Order of two Bloch levels at k = (1/2, 0, 0) in a monoclinic lattice with space group P2

A particle in the infinite continuum has H = −∇² + V, with

V = −0.2 C₁ + 0.1 C₂ − 0.2 C₃ + 0.1 C₄
C₁ = cos y
C₂ = sin y
C₃ = cos x cos y
C₄ = cos y cos z

The coordinates are the phases bᵢ·r of the cell's reciprocal basis, so ∇² = ∂x² + 0.5∂x∂z + 0.75∂y² + 2∂z², with energies in units of ħ²b₁²/2m. Reciprocal vectors G = (h, j, l) have integer entries, and |G|² = h² + 0.5hl + 0.75j² + 2l².

At Bloch vector k = (1/2, 0, 0), sector A is even under (x, y, z) → (−x, y, −z). Sector B is odd under (−x, y, −z). Bound their lowest levels, E_A and E_B, and Δ = E_B − E_A.

Bounds are rounded outwards (lower ones down, upper ones up), and each term in a sum's upper bound is rounded up. Percentages and bounds on Δ come from the printed numbers.

Term by term V ≥ −(0.2×1 + 0.1×1 + 0.2×1 + 0.1×1) = −0.6, and subdividing the cell proves V ≥ v = −0.51.

Sector A has symmetrized waves of kinetic energy 0.25, 1, 1, …, of which six are needed.

function | kinetic energy t | mean square
f₁ = cos(x/2) | 0.25 | 1/2
f₂ = cos(x/2) cos y | 1 | 1/4
f₃ = cos(x/2) sin y | 1 | 1/4
f₄ = cos(x/2 − z) cos y | 2.75 | 1/4
f₅ = cos(3x/2) cos y | 3 | 1/4
f₆ = cos(x/2 + z) cos y | 3.25 | 1/4

C₁f₁ = f₂
C₂f₁ = f₃
C₃f₁ = (1/2) f₂ + (1/2) f₅
C₄f₁ = (1/2) f₄ + (1/2) f₆
Vf₁ = −0.3 f₂ + 0.1 f₃ + 0.05 f₄ − 0.1 f₅ + 0.05 f₆

So f₁ has energy θ = 0.25, and squared couplings (after normalization) w₂ = 0.3²/2 = 0.045, w₃ = 0.1²/2 = 0.005, w₄ = 0.05²/2 = 0.00125, w₅ = 0.1²/2 = 0.005 and w₆ = 0.05²/2 = 0.00125. Orthogonal to f₁, H ≥ t + v ≥ 1 − 0.51 = 0.49. By the Schur complement, any E below 0.49 with Σ w/(t + v − E) ≤ θ − E is a lower bound. At E = 0.11 the sum is 0.05/0.38 + 0.00125/2.13 + 0.005/2.38 + 0.00125/2.63 ≤ 0.132 + 0.001 + 0.003 + 0.001 = 0.137, and θ − E = 0.14, so E_A ≥ 0.11. Temple's inequality, with variance Σw = 0.0575 and the second level at least 0.49, gives 0.25 − 0.0575/0.24 ≥ 0.01. V averages 0 in f₂, so f₁ + u f₂ has energy (0.25 − 0.3 u + 0.5 u²)/(1 + 0.5 u²), and u = 0.37 gives E_A ≤ 0.20.

Sector B starts at t = 0.25, 1, 1, …, of which six are needed.

function | t | mean square
g₁ = sin(x/2) | 0.25 | 1/2
g₂ = sin(x/2) sin y | 1 | 1/4
g₃ = sin(x/2) cos y | 1 | 1/4
g₄ = sin(x/2 − z) cos y | 2.75 | 1/4
g₅ = sin(3x/2) cos y | 3 | 1/4
g₆ = sin(x/2 + z) cos y | 3.25 | 1/4

C₁g₁ = g₃
C₂g₁ = g₂
C₃g₁ = −(1/2) g₃ + (1/2) g₅
C₄g₁ = (1/2) g₄ + (1/2) g₆
Vg₁ = 0.1 g₂ − 0.1 g₃ + 0.05 g₄ − 0.1 g₅ + 0.05 g₆

Here θ = 0.25, and w₂ = 0.1²/2 = 0.005, w₃ = 0.1²/2 = 0.005, w₄ = 0.05²/2 = 0.00125, w₅ = 0.1²/2 = 0.005 and w₆ = 0.05²/2 = 0.00125. E must stay below 1 − 0.51 = 0.49. At E = 0.21 the sum is 0.01/0.28 + 0.00125/2.03 + 0.005/2.28 + 0.00125/2.53 ≤ 0.0358 + 0.0007 + 0.0022 + 0.0005 = 0.0392, and θ − E = 0.04, so E_B ≥ 0.21. Temple's inequality, with variance Σw = 0.0175, gives 0.25 − 0.0175/0.24 ≥ 0.177. V averages 0 in g₂, so g₁ + u g₂ has energy (0.25 + 0.1 u + 0.5 u²)/(1 + 0.5 u²), and u = −0.13 gives E_B ≤ 0.244.

So far 0.01 ≤ Δ ≤ 0.134, which already puts A lower. Now let P project on a sector's n functions of least kinetic energy, listed above or not. Ritz's upper bound ignores the rest. Schur's lower bound keeps the couplings to them, but lowers V to −0.51 among them. Aronszajn's lowers W = V + 0.51 ≥ 0 to WP(PWP)⁻¹PW, and also bounds the second level, which Temple's inequality needs.

sector | n | Ritz (upper) | Schur | Aronszajn | Temple | (upper − best lower)/splitting | time
A | 1 | 0.25 | 0.11 | 0.13 | 0.01 | 244% | 4 ms
A | 3 | 0.1884 | 0.1842 | 0.1843 | 0.1764 | 8.3% | 4 ms
A | 8 | 0.1877 | 0.1843 | 0.1844 | 0.1774 | 6.7% | 4 ms
A | 20 | 0.184917 | 0.184840 | 0.184841 | 0.184476 | 0.15% | 6 ms
A | 45 | 0.18484845 | 0.18484803 | 0.18484804 | 0.18484402 | 0.00083% | 9 ms
B | 1 | 0.250 | 0.210 | 0.213 | 0.177 | 75% | 4 ms
B | 3 | 0.2369 | 0.2335 | 0.2335 | 0.2268 | 6.9% | 4 ms
B | 8 | 0.2364 | 0.2336 | 0.2336 | 0.2279 | 5.7% | 4 ms
B | 20 | 0.234119 | 0.234094 | 0.234095 | 0.233972 | 0.049% | 6 ms
B | 45 | 0.23409742 | 0.23409717 | 0.23409717 | 0.23409468 | 0.00051% | 9 ms

Hence 0.04924872 ≤ Δ ≤ 0.04924938, and A is lower. Among all the levels at this k (uncertified), E_A is band 1 and E_B is band 2.

First-order perturbation theory gives Δ = 0, missing the splitting. Second order gives 0.25 − 0.05/0.75 − 0.00125/2.5 − 0.005/2.75 − 0.00125/3 ≈ 0.18060 for A, which is provably too low, by about 8.6% of |Δ|. For B it gives 0.25 − 0.01/0.75 − 0.00125/2.5 − 0.005/2.75 − 0.00125/3 ≈ 0.23393, which is provably too low, by about 0.34% of |Δ|.

Against E_B ≈ 0.234097, at n = 8 the Ritz value, 0.236368, is 0.002271 too high and the Schur bound, 0.233610, is 0.000487 too low. The omitted part of the state has mean kinetic energy 3.1 and mean potential −0.02 (uncertified), where the bound assumes −0.51. Giving every omitted function the least of their kinetic energies, 3, makes the Schur bound 0.233535, which multiplies its error by 1.2. Using the floor −0.6 instead makes the Schur bound 0.233497, which multiplies its error by 1.2.